Entropy of a five-state model with exclusions on the square lattice

Each site of the infinite square lattice is in one of the states a, b, c, d, e. Nearest neighbours may not form the pairs aa, bb, cc, ce, dd, de or ee, in either order. All allowed configurations have weight 1. Bound κ = lim Z^(1/N), where Z sums these weights on a rectangle of N sites with free boundaries. The entropy per site is ln κ.

Bounds are rounded outwards (lower ones down, upper ones up). Gaps and percentages come from the printed numbers.

Let λₙ and μₙ be the growth factors of Z per row on an open strip and on a cylinder, with rows of n sites. Building Z column by column instead uses a matrix S that is symmetric, because the weights are mirror symmetric. Rayleigh's principle for S, with half of a strip as trial vector, gives κ^(n−m) ≥ λₙ/λₘ for odd m < n, and tr Sⁿ gives κⁿ ≤ μₙ for even n (Calkin–Wilf).

Each growth factor is the top eigenvalue of a transfer matrix T. Rows equivalent under spatial symmetry, exchanging c with d or exchanging a with b form one class. Entry (i, j) sums the weights of all rows of class j that can follow one of class i. Rows that are forbidden, or that nothing can follow, are left out.

Strip of 1, on a, c, e: T = [1 2 1; 2 1 0; 2 0 0] has the characteristic factor x³ − 2x² − 5x + 2, so λ₁ ≈ 3.3234.
Strip of 2, on ab, ac, ae, cd: T = [1 4 2 2; 1 5 2 1; 1 4 2 0; 2 4 0 1] has the characteristic factor x⁴ − 9x³ + 3x² + 21x − 8, so λ₂ ≈ 8.3537. Closing it changes nothing, so μ₂ = λ₂.
Strip of 3, on aba, abc, abe, aca, acb, acd, aea, aeb, cac, cad, cae, cdc, eae: T = [1 4 2 2 0 4 1 0 2 2 4 2 1; 1 3 1 2 2 5 1 1 1 1 1 1 0; 1 2 1 2 2 4 1 1 0 0 0 0 0; 1 4 2 1 0 2 0 0 4 4 8 1 2; 0 4 2 0 1 2 0 0 4 4 8 1 2; 1 5 2 1 1 3 0 0 2 2 2 1 0; 1 4 2 0 0 0 0 0 4 4 8 0 2; 0 4 2 0 0 0 0 0 4 4 8 0 2; 1 2 0 4 4 4 2 2 1 0 0 1 0; 1 2 0 4 4 4 2 2 0 1 0 0 0; 1 1 0 4 4 2 2 2 0 0 0 0 0; 2 4 0 2 2 4 0 0 2 0 0 1 0; 1 0 0 4 4 0 2 2 0 0 0 0 0] maps (29, 25, 18, 33, 32, 24, 28, 27, 28, 27, 22, 22, 19) to (616, 526, 378, 702, 672, 503, 599, 570, 595, 572, 472, 462, 399), so 503/24 ≤ λ₃ ≤ 472/22. Numerically, λ₃ ≈ 21.155.
Cylinder of 3, on abc, abe, acd: T = [5 2 6; 4 2 4; 6 2 5] has the characteristic factor x² − 13x + 6, so μ₃ = (13 + √145)/2 ≈ 12.521.
Cylinder of 4, on abab, abac, abae, abcd, acac, acad, acae, acbc, acbd, acbe, acdc, aeae, aebe, cdcd: T = [1 8 4 8 4 4 8 0 0 0 8 2 0 2; 1 7 3 6 3 3 5 2 2 4 7 1 1 1; 1 6 3 4 2 2 4 2 2 4 4 1 1 0; 1 6 2 7 2 2 2 2 2 2 6 0 0 1; 1 6 2 4 5 4 8 4 4 8 6 2 2 1; 1 6 2 4 4 5 8 4 4 8 4 2 2 0; 1 5 2 2 4 4 8 4 4 8 2 2 2 0; 0 4 2 4 4 4 8 5 4 8 6 2 2 1; 0 4 2 4 4 4 8 4 5 8 4 2 2 0; 0 4 2 2 4 4 8 4 4 8 2 2 2 0; 1 7 2 6 3 2 2 3 2 2 7 0 0 1; 1 4 2 0 4 4 8 4 4 8 0 2 2 0; 0 4 2 0 4 4 8 4 4 8 0 2 2 0; 2 8 0 8 4 0 0 4 0 0 8 0 0 1] maps (34, 33, 26, 24, 43, 41, 38, 41, 39, 36, 27, 35, 34, 24) to (1568, 1515, 1207, 1114, 1995, 1915, 1739, 1893, 1813, 1672, 1234, 1604, 1570, 1100), so 1234/27 ≤ μ₄ ≤ 1915/41. Numerically, μ₄ ≈ 46.187.

Each eigenvalue lies between a Rayleigh quotient and the largest ratio (Tv)ᵢ/vᵢ of a positive vector (Collatz–Wielandt), and what follows uses those enclosures unrounded, or the exact values. The table takes the best m, and gives the least gap so far in ln κ over the entropy, Δ ≈ 0.94 per site. The time at n = 5 includes finding μ₅.
n | m | κ ≥ | κ ≤ | gap/Δ | time
2 | 1 | 2.5135 | 2.8903 | 15% | <0.01 s
3 | 1 | 2.5229 | – | 14% | <0.01 s
4 | 3 | 2.5382 | 2.6070 | 2.8% | 0.01 s
5 | 3 | 2.5401 | – | 2.8% | 0.06 s
6 | 5 | 2.5446 | 2.5737 | 1.2% | 0.5 s
7 | 5 | 2.5455 | – | 1.2% | 0.6 s
8 | 7 | 2.5478 | 2.5647 | 0.70% | 16 s

Parity matters here: μ₃^(1/3) = 2.322 is below κ.

Altogether 0.9352 ≤ ln κ ≤ 0.9419. Averaging each interaction independently, like Pauling, gives κ ≈ 5 × (16/25)² = 2.0480, whose logarithm lies 23% of Δ below the lower bound.